A one-dimensional cluster A₂BC with contact forces

The real line holds two bosons A of mass 4, one particle B of mass 1 and one particle C of mass 4. H = Σpᵢ²/2mᵢ + Σgᵢⱼδ(xᵢ − xⱼ) over six pairs (ħ = 1), where g(AA) = −1, g(AB) = −1, g(AC) = −1 and g(BC) = 0. Is A₂BC stable, and where is the bottom E of its spectrum?

Decimal bounds, including those on the margin of stability, are rounded outwards (lower ones down, upper ones up). Percentages come from the printed bounds.

A pair of reduced mass μ has the cusp exp(−κ|x|), with κ = −μg: κ(AA) = 1 × 2 = 2, κ(AB) = 1 × 4/5 = 4/5, κ(AC) = 1 × 2 = 2 and κ(BC) = 0 × 4/5 = 0. So A₂ is bound at −½ × 2 × 1 = −1, AB is bound at −½ × 4/5 × 1 = −2/5 and AC is bound at −½ × 2 × 1 = −1.

Hall–Post: the internal kinetic energy is the sum of the pairs' relative ones with weights (mᵢ + mⱼ)/13, and each weight divides that pair's energy. That gives E ≥ −1/(8/13) − 2 × (2/5)/(5/13) − 2 × 1/(8/13) = −1391/200 = −6.9550.

Barta: E is at least the least Hψ/ψ of any positive ψ. The product ψ of the six cusps cancels every δ, and decays in each gap at the rate a = Σκ of the pairs spanning it. With vᵢ = −∂ᵢ ln ψ/mᵢ, the six orderings up to reflection have
ordering | a | v | Hψ/ψ = −Σ½mv² | probability
AABC | 24/5, 28/5, 4 | −6/5, −1/5, 8/5, 1 | −72/25 − 2/25 − 32/25 − 2 = −156/25 | 18/217
AACB | 24/5, 28/5, 8/5 | −6/5, −1/5, 1, 8/5 | −72/25 − 2/25 − 2 − 32/25 = −156/25 | 45/217
ABAC | 24/5, 24/5, 4 | −6/5, 0, 1/5, 1 | −72/25 − 2/25 − 2 = −124/25 | 3/31
ABCA | 24/5, 24/5, 24/5 | −6/5, 0, 0, 6/5 | −72/25 − 72/25 = −144/25 | 5/62
ACAB | 24/5, 24/5, 8/5 | −6/5, 0, 4/5, 8/5 | −72/25 − 32/25 − 32/25 = −136/25 | 15/62
BAAC | 8/5, 24/5, 4 | −8/5, −4/5, 1/5, 1 | −32/25 − 32/25 − 2/25 − 2 = −116/25 | 9/31
The least value, in AABC and AACB, proves E ≥ −156/25 = −6.2400. The probabilities go as 1/Πa, and averaging gives E ≤ −168/31 ≤ −5.4193.

The v need not be a gradient. Squaring ∂ᵢ + mᵢvᵢ proves E ≥ −max Σ½mv² whenever the separation speeds of two neighbours, before and after their exchange, add up to at least −2g: 2 for AA, 2 for AB, 2 for AC and 0 for BC. The optimum rounds to this, with v reversed and negated in mirror images.
ordering | v | Σ½mv²
AABC | −1.15, −0.15, 1.45, 0.93 | 5.47105
AACB | −1.15, −0.15, 0.93, 1.45 | 5.47105
ABAC | −1.24, −0.19, 0.21, 1.07 | 5.47125
ABCA | −1.17, 0.02, 0.02, 1.16 | 5.43
ACAB | −1.16, −0.09, 0.83, 1.64 | 5.43
BAAC | −1.78, −0.83, 0.17, 1.1 | 5.4398
In BAAC, for instance, BA has 0.95 + 1.05 = 2 with ABAC, AA has 2 × 1 = 2 and AC has 0.93 + 1.07 = 2 with BACA. Hence E ≥ −5.47125.

For an upper bound, let the rate in a gap depend freely on the two groups that it separates: a = 4.7 for A–ABC, 1.6 for B–A₂C, 4.2 for C–A₂B, 5.4 for A₂–BC and 4.9 for AB–AC.
ordering | probability, rounded to sum to 1 | v | Σ½mv² | contacts Σga
AABC | 0.0844 | −1.175, −0.175, 1.2, 1.05 | 5.748 | −4.7 − 5.4 = −10.1
AACB | 0.2217 | −1.175, −0.175, 0.95, 1.6 | 5.908 | −4.7 − 5.4 = −10.1
ABAC | 0.0931 | −1.175, −0.2, 0.175, 1.05 | 5.048 | −4.7 − 4.9 − 4.2 = −13.8
ABCA | 0.0831 | −1.175, −0.2, 0.05, 1.175 | 5.548 | −4.7 − 4.7 = −9.4
ACAB | 0.2443 | −1.175, −0.05, 0.825, 1.6 | 5.408 | −4.7 − 4.9 − 1.6 = −11.2
BAAC | 0.2734 | −1.6, −0.825, 0.175, 1.05 | 4.908 | −1.6 − 4.9 − 4.2 = −10.7
The unrounded entries give E ≤ −5.4303, and sums of 3, 8 and 24 such functions, with identical particles told apart and then symmetrized, give −5.4353, −5.4391 and −5.4397 (0.95 s).

Against E ≤ −5.4397, relative gaps are 28% for Hall–Post, 15% for Barta and 0.18% for the unrounded v, whose bound is −5.4496 (20 ms). Uncertified, the optimum's multipliers (and the trial state) give probability 0.255 (0.265) to BAAC, 0.243 (0.243) to ACAB and 0.234 (0.227) to AACB, the trial state's three likeliest orderings, while ⟨δ⟩ is 2.79 (2.79) for AA, 1.33 (1.32) for AB, 2.73 (2.73) for AC and 1.08 (1.10) for BC.

The same bound on the fragments gives thresholds of −4 for B + A₂C, at least −2.3385 for C + A₂B, at least −1.4304 for A + ABC, −7/5 for AB + AC and −1 for A₂ + BC. So A₂BC is stable, by at least 1.4397 and at most 1.4496, against B + A₂C.